Moment hierarchy for the spin-2 Heisenberg model on a four-coordinated trigonal net, J = (0.4, −1, 0.5)

Spins 2 sit on an infinite four-coordinated trigonal net. Its 3D cell has twelve sites (A1 to A12), and A4(1,−1,−1) is A4 shifted by (1,−1,−1) cells. Each cell's 24 bonds form three symmetry classes:
class 1, J₁ = 0.4: A1–A2, A3–A4(1,−1,−1), A5–A6, A7–A8(−1,1,−1), A9–A11, A10–A12(0,−1,1) (making dimers)
class 2, J₂ = −1: A1–A12, A2–A10(−1,0,0), A3–A5, A4–A6, A7–A11, A8–A9 (making dimers)
class 3, J₃ = 0.5: A1–A3, A1–A3(0,1,0), A2–A4, A2–A4(0,−1,0), A5–A8, A5–A8(0,0,−1), A6–A7, A6–A7(0,0,1), A9–A10, A9–A10(−1,0,0), A11–A12, A11–A12(−1,0,0) (making chains)
H = Σ J Sᵢ·Sⱼ counts each bond once, with ħ = 1. Bound the ground-state energy per site, e.

Bounds and proved ranges are rounded outwards (lower ends down, upper ends up), and a tiny safety margin can shift even round values. Gaps and percentages come from the printed numbers.

Let c₁, c₂, c₃ be the means of ⟨S·S⟩ over each class. Then e = 0.2 c₁ − 0.5 c₂ + 0.5 c₃. Adding angular momenta shows −c₂ ≥ −4 on a bond, 2c₃ ≥ −10 on a two-arm star (A1, A3, A3(0,1,0)) and c₁ + 2c₃ ≥ −14 on a three-arm star (A1, A2, A3, A3(0,1,0)). Multiplying by 0.5, 0.05 and 0.2 and summing gives e ≥ −5.3000.

Any state bounds e from above. These repeat a unit along the given cell vectors, perhaps with commuting or disjoint gates on top, so that interval arithmetic can evaluate them on the infinite lattice.
optimized unit | repeated by | e ≤
twelve unentangled spins | (1,0,0) (0,1,0) (0,0,1) | −4.8 + 10⁻⁶
twelve spins with 24 commuting gates exp(−iθSᶻSᶻ), one a bond, in local axes | (1,0,0) (0,1,0) (0,0,1) | −4.9425
four 6-site clusters | (1,−1,0) (0,1,1) (0,1,−1) | −4.8411
four 6-site clusters joined by twelve 2-site gates | (1,0,0) (0,1,0) (0,0,2) | −4.9007

The matrix ⟨P†Q⟩ over any list of operators is positive semidefinite in every state. A ground state averaged over symmetries keeps its energy, so entries can be equated under translations and 12 point operations, and many vanish or coincide by spin symmetries and time reversal. Optimizing over the remaining entries, or moments, is a semidefinite program, whose dual certificate is verified in interval arithmetic. The list is centred on A1, with 1 included, and reach is the sum of an operator's sites' distances from the centre, in bonds. For example, with A1, A2, A12 as sites 0 to 2, the matrix's real part, summed over components, includes
P \ Q | S₀ | S₁ | S₂ | iS₀×S₁ | iS₀×S₂
S₀ | 6 | c₁ | c₂ | −c₁ | −c₂
S₁ | c₁ | 6 | ⟨S₁·S₂⟩ | c₁ | 0
S₂ | c₂ | ⟨S₁·S₂⟩ | 6 | 0 | c₂
iS₀×S₁ | −c₁ | c₁ | 0 | 36 − c₁ − ⟨(S₀·S₁)²⟩ | 6⟨S₁·S₂⟩ − Re⟨(S₀·S₁)(S₀·S₂)⟩
iS₀×S₂ | −c₂ | 0 | c₂ | 6⟨S₁·S₂⟩ − Re⟨(S₀·S₁)(S₀·S₂)⟩ | 36 − c₂ − ⟨(S₀·S₂)²⟩

rung | operators added (how many) | moments | e ≥ | relative gap to −4.9425 | uncertified c₁, c₂, c₃ | seconds
1 | Sᵢ to reach 1 (5) | 9 | −7.2001 | 46% | −6.00, 6.00, −6.00 | <0.1
2 | Sᵢ to reach 2 (17) | 59 | −7.2001 | 46% | −6.00, 6.00, −6.00 | <0.1
3 | Sᵢ·Sⱼ on bonds to reach 3 (16) | 142 | −7.2001 | 46% | −6.00, 6.00, −6.00 | <0.1
4 | Sᵢ×Sⱼ on bonds to reach 3 (16) | 290 | −5.0981 | 3.1% | −4.39, 3.93, −4.51 | <0.1
5 | rank-2 SᵢSⱼ on bonds to reach 3 (16) | 290 | −5.0981 | 3.1% | −4.39, 3.93, −4.51 | <0.1
6 | products of spins two steps apart to reach 2 (54) | 947 | −5.0553 | 2.3% | −4.34, 3.91, −4.46 | 0.5
7 | three-spin products to reach 2 (24) | 995 | −5.0491 | 2.2% | −4.33, 3.91, −4.46 | 0.5
8 | Sᵢ to reach 4 (109); Sᵢ×Sⱼ on bonds to reach 6 (57) | 4460 | −4.9959 | 1.1% | −4.27, 3.90, −4.39 | 27
Rank 2 is the symmetric traceless part of the tensor product, and pairs two steps apart get all three products. Three-spin products live on connected triples, as Sᵢ(Sⱼ·Sₖ) and Sᵢ·(Sⱼ×Sₖ). The levels of a bond require −c₂ ≥ −4, but rungs 1, 2 and 3 have −6.00, −6.00 and −6.00. Rung 4 has −3.93.

Starting from rung 7's −5.0491, each group of operators is either dropped or extended by one shell, and the extensions' gains were used to choose rung 8:
operators | e ≥ if dropped | next reach (how many) | moments | e ≥ if extended
Sᵢ | −5.1069 | 3 (47) | 1406 | −5.0182
Sᵢ·Sⱼ on bonds | −5.0527 | 5 (52) | 1698 | −5.0487
Sᵢ×Sⱼ on bonds | −5.1157 | 5 (52) | 2401 | −5.0209
rank-2 SᵢSⱼ on bonds | −5.0491 | 5 (52) | 3104 | −5.0491
products of spins two steps apart | −5.0602 | not run | – | –
three-spin products | −5.0553 | 3 (72) | 1598 | −5.0448
Dropping Sᵢ×Sⱼ on bonds costs most, 0.0666 or 62% of that rung's gap. Of the extensions that were run, that of Sᵢ gains most, 0.0309 or 29% of that rung's gap.

Rung 8 raises the −5.3000 worked out above to −4.9959, with a separate certificate that isn't printed. So −4.9959 ≤ e ≤ −4.9425, which is 0.1425 to 0.1959 below the unentangled state's −4.8. Quantum Monte Carlo on 768 sites at temperature 1/20 gives an uncertified −4.9742 ± 0.0013, 41% of the way from the lower bound to the upper. Minimizing and maximizing a mean under rung 7 and e ≤ −4.9425 bounds it too.
symmetry-averaged mean | rung 8, uncertified | best trial state | proved range
c₁ | −4.268 | −4.223 | −4.867 to −3.511
c₂ | 3.897 | 3.879 | ≥ 3.581
c₃ | −4.388 | −4.317 | −4.686 to −4.045
S·S on A1–A5 (2 steps) | −3.974 | not run | −4.472 to −3.360
S·S on A1–A4 (2 steps) | 3.873 | not run | ≥ 3.232
S·S on A1–A6 (3 steps) | 3.866 | not run | ≥ 3.151
S·S on A1–A7 (3 steps) | −3.888 | not run | not run
S·S on A1–A10 (4 steps) | −3.857 | not run | not run

At other values of the spin S, rung 7 and a state with commuting gates, its repeating unit and angles chosen afresh for each row, give these bounds, beside the rung's uncertified means, all divided by S²:
S | e/S² ≥ | e/S² ≤ | relative gap | c₁ | c₂ | c₃ | S·S on A1–A5
1/2 | −1.4852 | −1.3602 | 9.2% | −1.34 | 0.90 | −1.54 | −1.03
1 | −1.3315 | −1.2739 | 4.5% | −1.17 | 0.95 | −1.24 | −1.03
3/2 | −1.2846 | −1.2480 | 2.9% | −1.11 | 0.97 | −1.16 | −1.02
5/2 | −1.2493 | −1.2282 | 1.7% | −1.07 | 0.98 | −1.09 | −1.01
3 | −1.2408 | −1.2234 | 1.4% | −1.06 | 0.98 | −1.07 | −1.01